Levels of a power-law potential, bounded by its classical partition function

In the continuum in three dimensions, H = −∇² + V(r) (ħ = 1, mass ½), with V(r) = r^(5/3). Bound the lowest level E for ℓ = 0, 1, 2, 4, 6, 7 and 8, from integrals of the Boltzmann factor e^(−tV). Errors, in brackets, are relative to the kinetic energy.

Bounds are rounded outwards (lower ones down, upper ones up). Errors come from the printed numbers, unless stated otherwise.

Dividing out r^ℓ makes each of these levels a ground state in D = 3 + 2ℓ dimensions. There the classical partition function is Z = cJ/t^(D/2), with J = ∫r^(D−1) e^(−tV) dr and c = 2^(1−D)/Γ(D/2). Golden–Thompson gives e^(−tE) ≤ Z for every t (Symanzik's bound). One can instead bound the kinetic energy by the density's entropy (log-Sobolev), and then use Gibbs' variational principle. That raises the bound to E ≥ (D ln(e/2) − ln Z)/t, which is exact for an oscillator. For comparison, Hardy's inequality gives E ≥ min[V + 0.25(D − 2)²/r²]. From above, ψ = e^(−tV/2) has the energy ⟨V⟩ + 0.25t²⟨V′²⟩, where V′ = 5r^(2/3)/3. Integrals are enclosed in interval arithmetic, and errors are measured from the middle of a validated node count's interval.

For ℓ = 0, D = 3, c = 1/(2√π), J = 3Γ(9/5)/(5t^(9/5)) and 2.81230 < E < 2.81231, with a kinetic energy near 1.28.
- Hardy's inequality gives the minimum of V + 0.25/r², at r ≈ 0.72, so E ≥ 1.06 (137%).
- Symanzik, at t = 1.6: J ≈ 0.2398 and ln Z ≈ −3.398, so E ≥ 2.12 (54%).
- Log-Sobolev, at t = 1.17: J ≈ 0.421255, so tE is at least about 0.92056 + 2.36553, and E ≥ 2.8086 (0.29%). Numerically, Gibbs' step causes 78% of the unrounded error.
- The trial state, at t = 1.17: ⟨V⟩ ≈ 1.5385 and ⟨V′²⟩ ≈ 3.76047, so E ≤ 2.826 (1.1%).

The log-Sobolev bound in the other sectors:
ℓ | c | t | J | ln Z | lower
1 | 1/(12√π) | 1.22 | 0.660848 | −3.96863 | 4.5105 (0.20%)
2 | 1/(120√π) | 1.25 | 1.82308 | −5.54033 | 6.1506 (0.15%)
4 | 1/(30240√π) | 1.3 | 36.607396 | −8.7320389 | 9.3133 (0.10%)
6 | 1/(17297280√π) | 1.33 | 1857.83 | −11.85010 | 12.3705 (0.077%)
7 | 1/(518918400√π) | 1.35 | 16032.52 | −13.508137 | 13.8700 (0.068%)
8 | 1/(17643225600√π) | 1.36 | 168802 | −15.05061 | 15.3535 (0.060%)

The other two lower bounds, the trial state's upper bound, and the true level with its uncertified kinetic energy:
ℓ | Hardy | Symanzik | trial state | E between | ⟨T⟩
1 | 2.87 (80%) | 3.41 (54%) | 4.529 (0.70%) | 4.51456 and 4.51457 | 2.05
2 | 4.58 (56%) | 4.65 (54%) | 6.169 (0.51%) | 6.15476 and 6.15477 | 2.80
4 | 7.81 (36%) | 7.04 (54%) | 9.332 (0.34%) | 9.31759 and 9.31760 | 4.24
6 | 10.92 (26%) | 9.35 (54%) | 12.389 (0.25%) | 12.37483 and 12.37484 | 5.62
7 | 12.43 (23%) | 10.49 (54%) | 13.888 (0.22%) | 13.87429 and 13.87430 | 6.31
8 | 13.93 (20%) | 11.61 (54%) | 15.371 (0.19%) | 15.35771 and 15.35772 | 6.98

Hardy beats Symanzik for ℓ = 4, 6, 7 and 8, but never beats log-Sobolev here.